Bounds on the lowest ²Σu⁺ and ⁴Σu⁺ levels of Li₂He₂⁷⁺ (line with spacings R, 3R/2 and R, R = 1 bohr)

Three electrons move in the continuum around fixed nuclei: He(1), Li(1), Li(2) and He(2) lie on a line in that order, with spacings R, 3R/2 and R, where R = 1. In atomic units Ĥ = h₁ + h₂ + h₃ + 1/r₁₂ + 1/r₁₃ + 1/r₂₃, with h = −∇²/2 − 2/r_He(1) − 3/r_Li(1) − 3/r_Li(2) − 2/r_He(2). Energies omit the nuclear repulsion, 2·6/1 + 9/1.5 + 2·6/2.5 + 4/3.5 ≈ 23.943. The point group is D∞h, of whose rotations about the z axis only multiples of 45° are used to sort the states. In each of the sectors ²Σu⁺ (transforming like z) and ⁴Σu⁺, the levels are E₀ ≤ E₁ ≤ …, with each multiplet counted once. Enclose E₀.

Bounds are rounded outwards (lower ones and ρ down, upper ones up). Percentage gaps come from the printed numbers.

The simplest bound unites the centres. With the hydrogen-like g_A = −∇²/2 − 10/r_A, h = (1/5)g_He(1) + (3/10)g_Li(1) + (3/10)g_Li(2) + (1/5)g_He(2), so dropping the repulsion and filling each g's shells gives at least −112.5 for doublets (1s² 2s) and −75 for quartets (1s 2s 2p). The states of h below −2.62 are counted by the eigenvalues above 1 of its Birman–Schwinger kernel. Expanding that in 2024 Sturmians, with a bound on the rest, shows that eigenvalue number 24 is at most 0.979, so there are only 23: 5×σg + 4×σu + 3×πu + 2×πg + δg + δu. Gaussian orbitals |i⟩ approximate those, and 2×σg + 2×πu + 2×σu + πg more allow for correlation. Bounds on their residuals prove h ≥ Σ eᵢ|i⟩⟨i| − 2.62(1 − P), where P projects on all 33. These are the main ones used below, with their radius about the centre of charge, their mean inverse distance from each kind of centre (which shows where they sit) and their e:

orbital | √⟨r²⟩ | ⟨1/r_He(1)⟩ | ⟨1/r_Li(1)⟩ | e
1σg | 0.934 | 0.71 | 1.80 | −9.533
1σu | 1.03 | 0.77 | 1.85 | −9.102
2σg | 1.62 | 1.19 | 0.84 | −6.336
2σu | 1.77 | 1.27 | 0.90 | −5.912
1πu | 1.3 | 0.56 | 0.86 | −5.186
3σg | 1.5 | 0.57 | 1.00 | −4.624
1πg | 1.6 | 0.63 | 0.78 | −4.431
4σg | 1.8 | 0.69 | 0.77 | −3.631
1δg | 1.9 | 0.45 | 0.59 | −3.425

Without repulsion a configuration has its bare energy, the sum of its e. Bazley's projection restores part of the repulsion: by Cauchy–Schwarz, 1/r₁₂ is at least the operator that is (Q r₁₂ Q)⁻¹ on a set Q of orbital pairs and 0 elsewhere. One use of it is to split Ĥ into pairs, as half the sum of hᵢ + hⱼ + 2/rᵢⱼ. Each term is then above −17.407 (³Σu⁺) as a triplet and −17.478 (¹Σg⁺) as a singlet. That gives (3/4)(−17.407 − 17.478) ≥ −26.164 for doublets, which have on average 3/2 pairs of each kind, and (3/2)(−17.407) ≥ −26.111 for quartets, whose three pairs are all triplets. With the three projected repulsions kept together, a state with an electron outside P is only known to lie above the other two electrons' bound plus that electron's −2.62. That is a ceiling on the bounds, at −18.160 − 2.62 = −20.780 for doublets and −18.013 − 2.62 = −20.633 for quartets. With all pairs in Q, the sectors with the lowest bounds are:

sector | lowest configuration | bare | configurations | E₀ ≥
²Σu⁺ | (1σg)² 1σu | −9.533 − 9.533 − 9.102 = −28.168 | 868 | −25.338
²Σg⁺ | 1σg (1σu)² | −9.533 − 9.102 − 9.102 = −27.737 | 872 | −24.931
²Πu | (1σg)² 1πu | −9.533 − 9.533 − 5.186 = −24.252 | 1177 | −21.893
²Πg | 1σg 1σu 1πu | −9.533 − 9.102 − 5.186 = −23.821 | 1167 | −21.682
²Δg | (1σg)² 1δg | −9.533 − 9.533 − 3.425 = −22.491 | 720 | ceiling
⁴Σu⁺ | 1σg 1σu 2σg | −9.533 − 9.102 − 6.336 = −24.971 | 364 | −22.989
⁴Σg⁺ | 1σg 1σu 2σu | −9.533 − 9.102 − 5.912 = −24.547 | 355 | −22.629
⁴Πg | 1σg 1σu 1πu | −9.533 − 9.102 − 5.186 = −23.821 | 552 | −21.770
⁴Πu | 1σg 1σu 1πg | −9.533 − 9.102 − 4.431 = −23.066 | 536 | −21.152
⁴Δu | 1σg 1σu 1δg | −9.533 − 9.102 − 3.425 = −22.060 | 326 | ceiling

The next bare energies in ²Σu⁺ are (1σg)² 2σu at −24.978, 1σg 1σu 2σg at −24.971 and (1σu)² 2σu at −24.116. The next bare energies in ⁴Σu⁺ are 1σg 1σu 3σg at −23.259, 1σg 1σu 4σg at −22.266 and 1σg 2σg 2σu at −21.781. With Q limited to pairs of the lowest orbitals (32 s in all), the ceiling and the first two levels' bounds are:

orbitals | ²Σu⁺ ceiling | E₀ ≥ | E₁ ≥ | ⁴Σu⁺ ceiling | E₀ ≥ | E₁ ≥
2 | −20.831 | −25.589 | −24.390 | −20.673 | −24.390 | −22.678
3 | −20.810 | −25.551 | −24.103 | −20.653 | −23.212 | −22.658
4 | −20.809 | −25.520 | −22.979 | −20.648 | −23.078 | −22.653
7 | −20.803 | −25.478 | −22.961 | −20.647 | −23.062 | −21.659
11 | −20.798 | −25.450 | −22.929 | −20.640 | −23.030 | −21.395
23 | −20.795 | −25.434 | −22.911 | −20.638 | −23.017 | −21.378
27 | −20.786 | −25.400 | −22.894 | −20.636 | −23.006 | −21.349
33 | −20.780 | −25.338 | −22.870 | −20.633 | −22.989 | −21.320

For a normalized ψ of K symmetrized correlated Gaussians, λ = ⟨Ĥ⟩ is an upper bound and r = (Ĥ − λ)ψ is the residual. If λ < ρ ≤ E₁, then (Ĥ − E₀)(Ĥ − ρ) ≥ 0, which gives Temple's E₀ ≥ λ − ‖r‖²/(ρ − λ). Even with half its kinetic energy, h is certified to stay above −16.6. So with T the electrons' kinetic energy and any s > 0, Ĥ + c ≥ (T + s)/2 for c = 49.8 + s/2. Dividing the product by Ĥ + c discounts the residual's short wavelengths, and gives the weighted bound E₀ ≥ λ − μ(ρ + c)/(ρ − λ) for a certified μ ≥ 2⟨r|(T + s)⁻¹|r⟩. Both norms are rounded up far enough to cover the rounding of λ.

²Σu⁺ has ρ = −22.87, s = 10 and c = 54.8:

K | λ | ‖r‖² | μ | Temple's bound | weighted bound | seconds
2 | −24.185 | 60.5 | 1.23 | −70.2 | −54.052 | 0.1
4 | −24.753 | 49.9 | 0.524 | −51.3 | −33.639 | 0.3
8 | −25.008 | 42.4 | 0.288 | −44.9 | −29.310 | 0.7
16 | −25.125 | 29.4 | 0.121 | −38.2 | −26.839 | 1.8
32 | −25.172 | 17.7 | 0.0403 | −32.87 | −25.731 | 5.8
64 | −25.188 | 9.40 | 0.0123 | −29.25 | −25.358 | 21
128 | −25.1927 | 5.72 | 0.00301 | −27.66 | −25.2341 | 84

In the last row ρ − λ = 2.3227, so the weighted bound subtracts 0.00301·31.93/2.3227 ≤ 0.0414.

⁴Σu⁺ has ρ = −21.32, s = 10 and c = 54.8:

K | λ | ‖r‖² | μ | Temple's bound | weighted bound | seconds
2 | −21.741 | 53.1 | 1.42 | −147.9 | −134.667 | 0.1
4 | −22.433 | 51.2 | 0.694 | −68.5 | −43.310 | 0.3
8 | −22.730 | 38.7 | 0.326 | −50.2 | −30.471 | 0.7
16 | −22.865 | 28.2 | 0.138 | −41.2 | −25.856 | 1.8
32 | −22.920 | 17.5 | 0.0425 | −33.9 | −23.810 | 5.4
64 | −22.937 | 8.75 | 0.0109 | −28.35 | −23.163 | 19
128 | −22.9418 | 4.67 | 0.00227 | −25.83 | −22.9887 | 76

In the last row ρ − λ = 1.6218, so the weighted bound subtracts 0.00227·33.48/1.6218 ≤ 0.0469.

Here are the lower bounds together. In brackets is each one's gap to the best upper bound, relative to the ionization energy (the ion's ground energy, from a separate trial function, less this level's upper bound: −18.139 + 25.192 = 7.053 for ²Σu⁺) and the mean electron repulsion (1.967 for ⁴Σu⁺).

method | ²Σu⁺ | ⁴Σu⁺
united centres | −112.5 (1238%) | −75 (2647%)
bare | −28.168 (42%) | −24.971 (103%)
pairs | −26.164 (14%) | −26.111 (161%)
Bazley, 33 orbitals | −25.338 (2.1%) | −22.989 (2.4%)
Temple | −27.66 (35%) | −25.83 (147%)
weighted | −25.2341 (0.59%) | −22.9887 (2.4%)
E₀ ∈ | [−25.2341, −25.1927] | [−22.9887, −22.9418]

⁴Σu⁺ − ²Σu⁺ is in [2.2040, 2.2923], and the first row whose bound on ⁴Σu⁺ proves that order is "bare". Adding at least 23.942 for the centres puts ²Σu⁺ above −1.293, at least 10.429 above separated ground-state Li⁺ + Li²⁺ + He²⁺ + He²⁺ (at most −(3 − 5/16)² − 9/2 ≤ −11.722, by a screened 1s² trial function). Adding at least 23.942 for the centres puts ⁴Σu⁺ above 0.953, at least 11.953 above separated ground-state Li²⁺ + Li²⁺ + He⁺ + He²⁺ (−9/2 − 9/2 − 2 = −11). The lowest doublet is ²Σu⁺, as the same methods give ²Σg⁺ ≥ −24.931, ²Πu ≥ −21.893, ²Πg ≥ −21.682 and at least −20.780 in every other sector. The lowest quartet is ⁴Σu⁺, as the same methods give ⁴Σg⁺ ≥ −22.629, ⁴Πg ≥ −21.770, ⁴Πu ≥ −21.152 and at least −20.633 in every other sector. The last trial functions have these means, which are not bounds (Σ runs over the electrons or their pairs, and equivalent centres are averaged):

state | kinetic energy | r₁₂ | Σ1/rᵢⱼ | Σ1/r_He(1) | Σ1/r_Li(1)
²Σu⁺ | 11.729 | 1.49 | 2.788 | 2.301 | 5.084
⁴Σu⁺ | 12.163 | 1.84 | 1.967 | 2.725 | 4.362